Temple and Schur bounds for V₄ as an open chain of 4

Sites 1, 4 are V⁴⁺ (s = 1/2); sites 2, 3 are V³⁺ (s = 1). H = Σ J Sᵢ·Sⱼ over 3 bonds (model values, cm⁻¹):
J = 80 on 1–2
J = 40 on 3–4
J = 11 on 2–3
Bound E(S), the lowest energy of total spin S, and find the ground state's spin.

Bounds are rounded outwards (lower ones down, upper ones up), and the squared elements w and the terms of Schur's sum are rounded up. Errors and differences come from the printed numbers.

With S(…) summing spins, H is H₀ = 80 S₁·S₂ + 40 S₃·S₄ plus V = 11 S₂·S₃. If S(1,2) and S(3,4) have spins a and b, H₀ has Kambe's levels ε = 40 a(a+1) + 20 b(b+1) − 165. Also 11 S₂·S₃ ≥ −11×1×(1 + 1) = −22.

By Weyl, a sector's nth level is at least its nth ε − 22; ρ is this bound for n = 2. Its first Kambe state has ⟨H⟩ = η ≥ E, where each bond of V adds J × projection factors × the dot product of the groups it joins. V's squared elements w to other states follow from 6j symbols, and only nonzero ones are listed. Temple gives E ≥ η − Σw/(ρ − η) if η < ρ. The Schur complement gives E ≥ L if L < ρ and Σ w/(ε − 22 − L) ≤ η − L.

S = 1, 4 multiplets: (a, b) = (1/2, 1/2) at ε = −120, (1/2, 3/2) at −60, (3/2, 1/2) at 0, (3/2, 3/2) at 60.
  η = −120 + 11×(4/3)×(4/3)×(1/4) = −1036/9, between −115.112 and −115.111, and ρ = −82.
  To (1/2, 3/2) at −60: w = 11²×32/81 < 47.81
  To (3/2, 1/2) at 0: w = 11²×32/81 < 47.81
  To (3/2, 3/2) at 60: w = 11²×10/81 < 14.94
  Temple: E ≥ −115.112 − 110.56/33.111 ≥ −118.46.
  Schur: L = −117.08 works, as 47.81/35.08 + 47.81/95.08 + 14.94/155.08 ≤ 1.363 + 0.503 + 0.097 = 1.963 ≤ 1.968.

S = 0, 2 multiplets: (a, b) = (1/2, 1/2) at ε = −120, (3/2, 3/2) at 60.
  η = −120 + 11×(4/3)×(4/3)×(−3/4) = −404/3, between −134.667 and −134.666, and ρ = 38.
  To (3/2, 3/2) at 60: w = 11²×2/9 < 26.89
  Temple: E ≥ −134.667 − 26.89/172.666 ≥ −134.83.
  Schur: L = −134.83 works, as 26.89/172.83 ≤ 0.156 ≤ 0.163.

Diagonalization certifies −116.7115 ≤ E(1) ≤ −116.7114. Errors from that upper end, relative to η − E ≈ −115.111 + 116.7114 = 1.6004, with Schur and Ritz keeping the lowest Kambe states exactly:
  Weyl: ≥ −142 (1580%)
  Temple: ≥ −118.46 (109%)
  1 state: ≥ −117.08 (23%), ≤ −115.111 (100%)
  2 states: ≥ −116.776 (4.0%), ≤ −116.19 (33%)
  3 states: ≥ −116.7138 (0.15%), ≤ −116.669 (2.6%)
Second-order perturbation theory, −115.111 − 47.81/60 − 47.81/120 − 14.94/180 ≈ −116.39, is too high by 20% of η − E.

For other spins Weyl gives E(2) ≥ −82 from (1/2, 3/2), E(3) ≥ 38 from (3/2, 3/2). So S = 0 is lowest, by between −116.7115 + 134.666 = 17.9545 and −116.7114 + 134.83 = 18.1186 cm⁻¹.